Consistent marginals for a spin-½ Heisenberg strip with five sites, two triangles and one square per cell

Each cell n ∈ ℤ has spins aₙ, bₙ, cₙ, dₙ and fₙ of length ½ (ħ = 1), and

H = Σₙ [aₙ·bₙ + aₙ·cₙ + aₙ·dₙ + bₙ·cₙ + 1.5 (cₙ·fₙ + dₙ·aₙ₊₁) + dₙ·fₙ + fₙ·aₙ₊₁].

Bound the ground-state energy per cell, e, by requiring a cluster's density matrix to look translation invariant.

Gaps and percentages come from the printed, rounded numbers, unless stated otherwise.

On the consecutive sites d₁, f₁, a₂, b₂, c₂, d₂, f₂, a₃ (written d₁…a₃), sharing each term equally among its copies gives

K = a₂·b₂ + a₂·c₂ + a₂·d₂ + b₂·c₂ + (3/2) c₂·f₂ + (1/2) (d₁·f₁ + d₂·f₂ + f₁·a₂ + f₂·a₃) + (3/4) (d₁·a₂ + d₂·a₃),

whose translates add up to H. The lowest sectors of K begin at −3.0224 for total spin 0 (14 multiplets), −2.767 for 1 (28) and −2.269 for 2 (20). So e ≥ −3.023 (bounds are verified and rounded outwards). Averaged over translations, the true state has the same reduced density matrix (marginal) on d₁f₁a₂ and d₂f₂a₃, and minimizing ⟨K⟩ under that condition raises the bound to −2.781. To see what matters, each row below requires one more operator to have the same mean on all its copies in the cluster. Each was picked for its gain and simplicity, from up to 13 tried at that step.

operator | copies' means in the previous optimal density matrix | e ≥ | part of the full gain so far | lost if only this row is dropped (from unrounded values)
dₙ·fₙ | −0.73, −0.02 | −2.836 | 77% | 0.6%
dₙ·aₙ₊₁ | −0.34, −0.58 | −2.789 | 97% | 19%
fₙ·aₙ₊₁ | −0.055, −0.122 | −2.781 | 100% | 3%

The multipliers of these conditions add terms that cancel between translates. Rounded, they give the certificate

K′ = a₂·b₂ + a₂·c₂ + a₂·d₂ + b₂·c₂ + 1.5 c₂·f₂ + 0.4 d₁·f₁ + 0.6 d₂·f₂ + 1.3 d₁·a₂ + 0.2 d₂·a₃ + 0.7 f₁·a₂ + 0.3 f₂·a₃.

The lowest sectors of K′ begin at −2.775 for total spin 0, −2.786 for 1 and −2.659 for 2. So e ≥ −2.786. The last row's −2.781 uses the multipliers before rounding, in a separate certificate.

Matrix-product states of bond dimension χ give e ≤ −2.289 (χ = 2), −2.658 (χ = 4) and −2.684 (χ = 8 to 32). The best product state found has −1.457, so the correlation energy is about 1.227. The table's three lower bounds impose no condition, equal means for the terms of H, and equal marginals. The gap from the third to −2.684 is given relative to the correlation energy.

best cluster tried of each length | states | no condition | terms of H | marginals | gap | time
a₁…a₂ | 64 | −3.134 | −3.134 | −3.134 | 37% | 0.08 s
d₁…f₂ | 128 | −2.840 | −2.795 | −2.795 | 9.0% | 0.03 s
d₁…a₃ | 256 | −3.023 | −2.781 | −2.781 | 7.9% | 0.07 s
a₁…d₂ | 512 | −3.087 | −2.777 | −2.752 | 5.5% | 0.2 s
a₁…f₂ | 1024 | −3.050 | −2.773 | −2.738 | 4.4% | 0.4 s
d₁…d₃ | 2048 | −3.017 | −2.725 | −2.709 | 2.0% | 0.8 s
d₁…f₃ | 4096 | −2.765 | −2.724 | −2.702 | 1.5% | 3 s

Hence −2.702 ≤ e ≤ −2.684. The lower bound comes from the marginals on d₁…f₃, by a separate certificate that is not printed. On d₁…f₃, operators outside H close 55% of the gap left at −2.724.

uncertified mean | optimum on 8 spins | on 12 | trial state
aₙ·bₙ | −0.277 | −0.300 | −0.325
aₙ·cₙ | −0.094 | −0.082 | −0.078
aₙ·dₙ | −0.404 | −0.337 | −0.312
bₙ·cₙ | −0.155 | −0.149 | −0.134
cₙ·fₙ | −0.683 | −0.683 | −0.687
dₙ·fₙ | −0.076 | −0.068 | −0.062
dₙ·aₙ₊₁ | −0.448 | −0.459 | −0.456
fₙ·aₙ₊₁ | −0.080 | −0.053 | −0.059

The optimum has entropy 1.97 bits on d₁…a₃ but 2.26 on d₁f₁a₂, a drop that no translation-invariant state can have.

With coefficient g on O = aₙ·bₙ + aₙ·cₙ + aₙ·dₙ + bₙ·cₙ + dₙ·fₙ + fₙ·aₙ₊₁, equal marginals within d₁…f₃ and freshly optimized trial states with χ ≤ 16 give:

g | e ≥ | e ≤ | product state | gap | ⟨O⟩ at the optimum | in the trial state
0.25 | −2.27452 | −2.27413 | −0.91076 | 0.029% | −0.200 | −0.196
0.5 | −2.3523 | −2.3491 | −1.0819 | 0.25% | −0.427 | −0.409
1 | −2.702 | −2.684 | −1.457 | 1.5% | −0.989 | −0.970
1.5 | −3.317 | −3.303 | −1.875 | 0.98% | −1.424 | −1.443
2 | −4.187 | −4.159 | −2.331 | 1.5% | −1.903 | −1.848